Ranking eight arrangements of two electrons on charges 1, 3/2, 1 and 1 at R = 2 bohr

Two electrons (three for doublets and quartets) move in the continuum around fixed charges Z = 3/2, 1, 1 and 1. In atomic units Ĥ is the sum of h = −∇²/2 − ΣZ/r for each electron and the Coulomb energies among the electrons and among the centres. With R = 2, the shapes are:
(a) X(1), X(2), X(3) and X(4) lie on a line in that order, with spacing R, with charges (1, 3/2, 1, 1) (C∞v)
(b) X(1), X(2), X(3) and X(4) lie on a line in that order, with spacing R, with charges (3/2, 1, 1, 1) (C∞v)
(c) X(2), X(3) and X(4) form an equilateral triangle, at a distance R from X(1) at its centre, with charges (1, 3/2, 1, 1) (C2v, in the yz plane)
(d) X(2), X(3) and X(4) form an equilateral triangle, at a distance R from X(1) at its centre, with charges (3/2, 1, 1, 1) (D3h)
(e) X(1), X(2), X(3) and X(4) go round a square of side R, with charges (3/2, 1, 1, 1) (C2v, in the yz plane)
(f) X(1), X(2), X(3) and X(4) form a regular tetrahedron of edge R, with charges (3/2, 1, 1, 1) (C3v)
(g) X(1), X(2), X(3) and X(4) go round a rhombus of side R, whose angle at X(1) is 60°, with charges (1, 3/2, 1, 1) (C2v, in the yz plane)
(h) X(1), X(2), X(3) and X(4) go round a rhombus of side R, whose angle at X(1) is 60°, with charges (3/2, 1, 1, 1) (C2v, in the yz plane)
How are their lowest singlets, triplets, doublets and quartets ordered?

Bounds are rounded outwards (lower ones down, upper ones up). Widths come from the printed bounds.

Each shape's own Coulomb energy, and certified bounds on its lowest one-electron levels, are:

shape | centres' energy | lower bounds on the levels of h
(a) | 1/2 + 2·(3/2)/2 + 1/4 + (3/2)/4 + 1/6 ≈ 2.792 | 1σ −2.4021, 2σ −1.8499, 3σ −1.4991
(b) | 2·1/2 + (3/2)/2 + 1/4 + (3/2)/4 + (3/2)/6 = 2.625 | 1σ −2.1556, 2σ −1.8870, 3σ −1.5617
(c) | 2·1/2 + (3/2)/2 + 1/3.464 + 2·(3/2)/3.464 ≈ 2.905 | 1a₁ −2.3573, 2a₁ −1.9689, 1b₂ −1.6464
(d) | 3·(3/2)/2 + 3·1/3.464 ≈ 3.116 | 1a₁′ −2.6337, 1e′ −1.7544, 2a₁′ −1.5012
(e) | 2·1/2 + 2·(3/2)/2 + 1/2.828 + (3/2)/2.828 ≈ 3.384 | 1a₁ −2.6041, 2a₁ −2.0480, 1b₂ −1.8712
(f) | 3·1/2 + 3·(3/2)/2 = 3.75 | 1a₁ −2.8075, 2a₁ −2.1047, 1e −1.8402
(g) | 2·1/2 + 3·(3/2)/2 + 1/3.464 ≈ 3.539 | 1a₁ −2.7355, 2a₁ −1.9969, 1b₂ −1.9304
(h) | 3·1/2 + 2·(3/2)/2 + (3/2)/3.464 ≈ 3.433 | 1a₁ −2.6039, 2a₁ −2.1137, 1b₂ −1.7877

The electrons' repulsion is positive, so filling those levels gives a lower bound, called bare. Bazley's bound restores part of the repulsion, by the Cauchy–Schwarz inequality 1/r₁₂ ≥ (Q r₁₂ Q)⁻¹ on a set Q of orbital pairs. Correlated Gaussians give the upper bound. If that lies below Bazley's bound ρ on the next level of the same symmetry (or a later one, if several are treated together), their residual, weighted by the inverse kinetic energy, gives a third lower bound (Temple and Lehmann). The lowest singlet has no node and so is totally symmetric, while for other spins the lower bounds are taken over every symmetry and Gaussians are tried in the likeliest. The leading configurations' weights are uncertified. Energies below include the centres' own, unrounded. Each enclosure's width is divided by the difference between the table's highest and lowest upper bounds, and braces group chains of overlapping enclosures.

singlet | lowest found | bare | Bazley | best enclosure | width
(a) | ¹Σ⁺ (1σ)² 81% | −2.013 | −1.305 | [−1.274664, −1.274498] | 0.076%
(b) | ¹Σ⁺ (1σ)² 59% | −1.687 | −1.171 | [−1.159385, −1.159116] | 0.12%
(c) | ¹A₁ (1a₁)² 87% | −1.810 | −1.223 | [−1.2012991, −1.2012299] | 0.032%
(d) | ¹A₁′ (1a₁′)² 91% | −2.152 | −1.389 | [−1.3451077, −1.3450865] | 0.0097%
(e) | ¹A₁ (1a₁)² 88% | −1.825 | −1.173 | [−1.1515300, −1.1514702] | 0.027%
(f) | ¹A₁ (1a₁)² 94% | −1.865 | −1.170 | [−1.1485307, −1.1484631] | 0.031%
(g) | ¹A₁ (1a₁)² 92% | −1.933 | −1.223 | [−1.1949738, −1.1949334] | 0.018%
(h) | ¹A₁ (1a₁)² 91% | −1.775 | −1.149 | [−1.1266975, −1.1266276] | 0.032%

So (d) < (a) < (c) < (g) < (b) < (e) < (f) < (h), with (d) the lowest of these by at least 0.0704225. Of 28 comparisons with the upper bounds, the bare bounds settle 0, Bazley's 23 and the best 28. Without the centres' energy the order is (f) < (g) < (h) < (e) < (d) < (c) < (a) < (b).

triplet | lowest found | bare | Bazley | best enclosure | width
(a) | ³Σ⁺ 1σ 2σ 95% | −1.461 | −1.083 | [−1.075264, −1.075126] | 0.032%
(b) | ³Σ⁺ 1σ 2σ 94% | −1.418 | −1.113 | [−1.106429, −1.106315] | 0.026%
(c) | ³A₁ 1a₁ 2a₁ 98% | −1.422 | −1.024 | [−1.0155574, −1.0155185] | 0.0090%
(d) | ³E′ 1a₁′ 1e′ 98% | −1.273 | −0.831 | [−0.821658, −0.821536] | 0.028%
(e) | ³A₁ 1a₁ 2a₁ 98% | −1.269 | −0.844 | [−0.8377691, −0.8377192] | 0.012%
(f) | ³A₁ 1a₁ 2a₁ 98% | −1.163 | −0.681 | [−0.6743927, −0.6743277] | 0.015%
(g) | ³A₁ 1a₁ 2a₁ 98% | −1.194 | −0.722 | [−0.7123525, −0.7122596] | 0.022%
(h) | ³A₁ 1a₁ 2a₁ 98% | −1.285 | −0.866 | [−0.8581053, −0.8580554] | 0.012%

So (b) < (a) < (c) < (h) < (e) < (d) < (g) < (f), with (b) the lowest of these by at least 0.031051. Of 28 comparisons with the upper bounds, the bare bounds settle 0, Bazley's 28 and the best 28. Without the centres' energy the order is (f) < (h) < (g) < (e) < (d) < (c) < (a) < (b).

doublet | lowest found | bare | Bazley | best enclosure | width
(a) | ²Σ⁺ | −3.863 | −2.378 | [−2.3616, −2.3296] | 21%
(b) | ²Σ⁺ | −3.574 | −2.307 | [−2.307, −2.2741] | 21%
(c) | ²A₁ | −3.779 | −2.290 | [−2.290, −2.2459] | 29%
(d) | ²E′ | −3.906 | −2.273 | [−2.2382, −2.2200] | 12%
(e) | ²A₁ | −3.873 | −2.273 | [−2.273, −2.2293] | 28%
(f) | ²A₁ | −3.970 | −2.220 | [−2.220, −2.1761] | 29%
(g) | ²B₂ | −3.930 | −2.239 | [−2.2217, −2.1931] | 19%
(h) | ²A₁ | −3.889 | −2.316 | [−2.316, −2.2689] | 31%

So (a) < {(h), (b), (c), (e), (d), (g), (f)}, with (a) the lowest of these by at least 0.0136. Within braces, (h) and (c) lie below (d), (g) and (f); (b) lies below (e) and (d); (e) lies below (g) and (f). Of 28 comparisons with the upper bounds, the bare bounds settle 0, Bazley's 16 and the best 19. Without the centres' energy the order is (f) < {(g), (h)} < (e) < (d) < {(c), (a)} < (b).

quartet | lowest found | bare | Bazley | best enclosure | width
(a) | ⁴Σ⁺ | −2.960 | −1.937 | [−1.9301, −1.9153] | 3.8%
(b) | ⁴Σ⁺ | −2.980 | −2.023 | [−2.01389, −2.00654] | 1.9%
(c) | ⁴B₂ | −3.068 | −1.986 | [−1.9778, −1.9666] | 2.8%
(d) | ⁴A₂′ | −3.027 | −1.831 | [−1.81522, −1.81345] | 0.45%
(e) | ⁴B₂ | −3.140 | −1.869 | [−1.869, −1.8549] | 3.6%
(f) | ⁴E | −3.003 | −1.630 | [−1.630, −1.6134] | 4.2%
(g) | ⁴B₂ | −3.125 | −1.801 | [−1.801, −1.7785] | 5.7%
(h) | ⁴B₂ | −3.073 | −1.795 | [−1.795, −1.7746] | 5.2%

So (b) < (c) < (a) < (e) < (d) < {(g), (h)} < (f), with (b) the lowest of these by at least 0.02874. Of 28 comparisons with the upper bounds, the bare bounds settle 0, Bazley's 27 and the best 27. Without the centres' energy the order is (f) < (g) < (e) < (h) < (d) < (c) < (a) < (b).